The best shape of cluster for the Hubbard model on the rectangular lattice at n = 1

Spin-½ electrons move on an infinite two-dimensional lattice. The bond vectors, in the lattice basis, are of two types:
  α (chains): (1,0), with t = 1
  β (between chains): (0,1), with t = 0.3
Each site has four bonds.

  H = −Σ_bonds t T_ij + Σ_sites (U/2) q_i²,

with T_ij = Σ_σ (c†_iσ c_jσ + h.c.) and q_i = n_i − 1. Here U = 8. There is n = 1 electron per site, and e is the ground-state energy per site.

Which of these clusters of seven sites gives the highest lower bound on e? Sites are named by position, so 10 is the site at (1,0).
  (a) 00 01 02 03 04 05 10
  (b) 00 01 10 20 21 22 30
  (c) 00 01 10 20 30 40 41
  (d) 01 11 20 21 22 31 41
  (e) 00 01 10 11 20 30 31
  (f) 02 10 11 12 20 21 30
  (g) 01 10 11 20 21 30 40
  (h) 01 10 11 20 21 31 41
  (i) 00 01 10 11 20 21 30

Bounds are rounded outwards (lower ones down, upper ones up). Gaps come from the printed numbers.

Averaging a ground state over the lattice's symmetries keeps its energy and gives equivalent terms equal means. So if a cluster operator h has the same total coefficient, for each type of term, as one cell of H, then e = ⟨h⟩, which is at least the lowest level λ of h over all sectors of particle number and Sᶻ. Particle–hole symmetry makes a chemical potential unnecessary. A cluster's means refer to the lowest state of h, or to a mixture if there are several. A cell has one α bond and one β bond, so with the sites numbered as listed, equal weights are:
cluster | bonds | shape | weight of a bond (α, β) | of a site
(a) | α 17, β 12 23 34 45 56 | path | 1, 1/5 | 1/7
(b) | α 13 34 47, β 12 45 56 | tree | 1/3, 1/3 | 1/7
(c) | α 13 34 45 56, β 12 67 | path | 1/4, 1/2 | 1/7
(d) | α 12 24 46 67, β 34 45 | tree | 1/4, 1/2 | 1/7
(e) | α 13 24 35 56, β 12 34 67 | 4-ring, three dangling sites | 1/4, 1/3 | 1/7
(f) | α 14 25 36 57, β 23 34 56 | 4-ring, three dangling sites | 1/4, 1/3 | 1/7
(g) | α 13 24 35 46 67, β 23 45 | 4-ring, three dangling sites | 1/5, 1/2 | 1/7
(h) | α 13 24 35 56 67, β 23 45 | 4-ring, three dangling sites | 1/5, 1/2 | 1/7
(i) | α 13 24 35 46 57, β 12 34 56 | two 4-rings, one dangling site | 1/5, 1/3 | 1/7

Upper bounds come from trial states. Uncorrelated sites, filled at random so as to minimize just the on-site terms, have energy 0. A Hartree–Fock state in a doubled cell (local spins up to 0.47, hardly any net spin) gives e ≤ −0.2659. Separate strips holding 3/4 of the bonds, in matrix-product states of bond dimension 120, give e ≤ −0.3326. A gap is the distance from a lower bound to −0.3326, relative to the energy 0.3326 gained over the uncorrelated sites.

N lists the particle numbers in one optimal mixture, with uncertified probabilities.
cluster | equal weights | optimized weights | gap | N | seconds
(a) | −1.5473 | −0.8728 | 162% | 4 (0.03), 5 (0.01), 6 (0.01), 7 (0.89), 8 (0.01), 9 (0.01), 10 (0.03), others (0.01) | 5
(b) | −0.7739 | −0.4581 | 38% | 6 (0.008), 7 (0.985), 8 (0.007) | 2
(c) | −0.6367 | −0.5566 | 67% | 7 | 0.8
(d) | −0.6351 | −0.4036 | 21% | 7 | 1
(e) | −0.6511 | −0.4414 | 33% | 6 (0.027), 7 (0.947), 8 (0.026) | 2
(f) | −0.6780 | −0.4712 | 42% | 6 (0.01), 7 (0.97), 8 (0.02) | 4
(g) | −0.5301 | −0.4301 | 29% | 7 (0.998), others (0.002) | 2
(h) | −0.5375 | −0.4096 | 23% | 6 (0.01), 7 (0.98), 8 (0.01) | 2
(i) | −0.5122 | −0.4132 | 24% | 7 | 2

Cluster (d) is best after optimization, while with equal weights (i) is best. More bonds do not settle it: (i) has 8, against 6 in (d). Reweighting helps (a) most, by 0.6745.

The weights of (a) round to
  h = −T_17 − 0.3 T_12 + 2.84 q_1² + 1.16 q_7².
With 0, 1, 2, … electrons the lowest levels are about 4.00, 0.67, −0.870, −0.873, −0.873, −0.873, −0.873, −0.873, −0.873, −0.873, −0.873, −0.873, −0.870, 0.67, 4.00. The proved minimum gives e ≥ −0.8732. A separate certificate, not shown, has less rounded coefficients, and its own minimum over all particle numbers gives −0.8728.

The weights of (h) round to
  h = −0.15 T_13 − 0.03 T_24 − 0.43 T_35 − 0.31 T_56 − 0.08 T_67 − 0.12 T_23 − 0.18 T_45 + 0.04 q_1² + 0.06 q_2² + 1.32 q_3² + 0.12 q_4² + 1.92 q_5² + 0.55 q_6² − 0.01 q_7².
The levels are about 4.00, 1.79, 0.42, −0.13, −0.26, −0.36, −0.409, −0.410, −0.409, −0.36, −0.26, −0.13, 0.42, 1.79, 4.00. The proved minimum gives e ≥ −0.4102. A separate certificate with less rounded coefficients gives −0.4096.

For (d), h is the sum over rows of the coefficient times the average of the operators.
operators | equal share | mean at equal shares (uncertified) | optimized coefficient, rounded
T_ij on α bonds, total −1:
  T_12, T_67 | 1/2 | 1.18 | −0.18
  T_24, T_46 | 1/2 | 0.70 | −0.82
q_i², total 4:
  q_1², q_7² | 2/7 | 0.12 | 0.07
  q_2², q_6² | 2/7 | 0.17 | 1.37
  q_3², q_5² | 2/7 | 0.04 | 0.04
  q_4² | 1/7 | 0.18 | 2.52
The terms that leave no choice add −0.3(T_34 + T_45)/2.
The levels are about 4.00, 1.30, 0.34, −0.24, −0.31, −0.355, −0.389, −0.404, −0.389, −0.355, −0.31, −0.24, 0.34, 1.30, 4.00. The proved minimum gives e ≥ −0.4036. Equal weights let ⟨T_12⟩ exceed ⟨T_24⟩ by 0.48, and the optimum brings both to about 0.71.

The gap 0.0710 of (d) splits among the terms of H by the difference of their uncertified means:
term | coefficient per site | mean in the bound | in the best trial state | part of the gap
T_ij on α bonds | −1 | 0.7096 | 0.6164 | 0.093
T_ij on β bonds | −0.3 | 0.3251 | 0.0418 | 0.085
q_i² | 4 | 0.1009 | 0.0741 | −0.107

Two shapes can share H, each adding its own λ. Pairing (d) with (a), (b), (c), (e), (f), (g), (h) or (i) gains nothing at this precision.

Result: −0.4036 ≤ e ≤ −0.3326, a gap of 21%. The lower bound comes from cluster (d), as worked above. The best mean-field energy found, −0.2659, is too high by 0.0667 to 0.1377.

With U set to zero, the optimized bounds become (a) −2.0881, (b) −1.5363, (c) −1.7073, (d) −1.4748, (e) −1.4910, (f) −1.5296, (g) −1.4765, (h) −1.4735 and (i) −1.4765, so now (h) is best.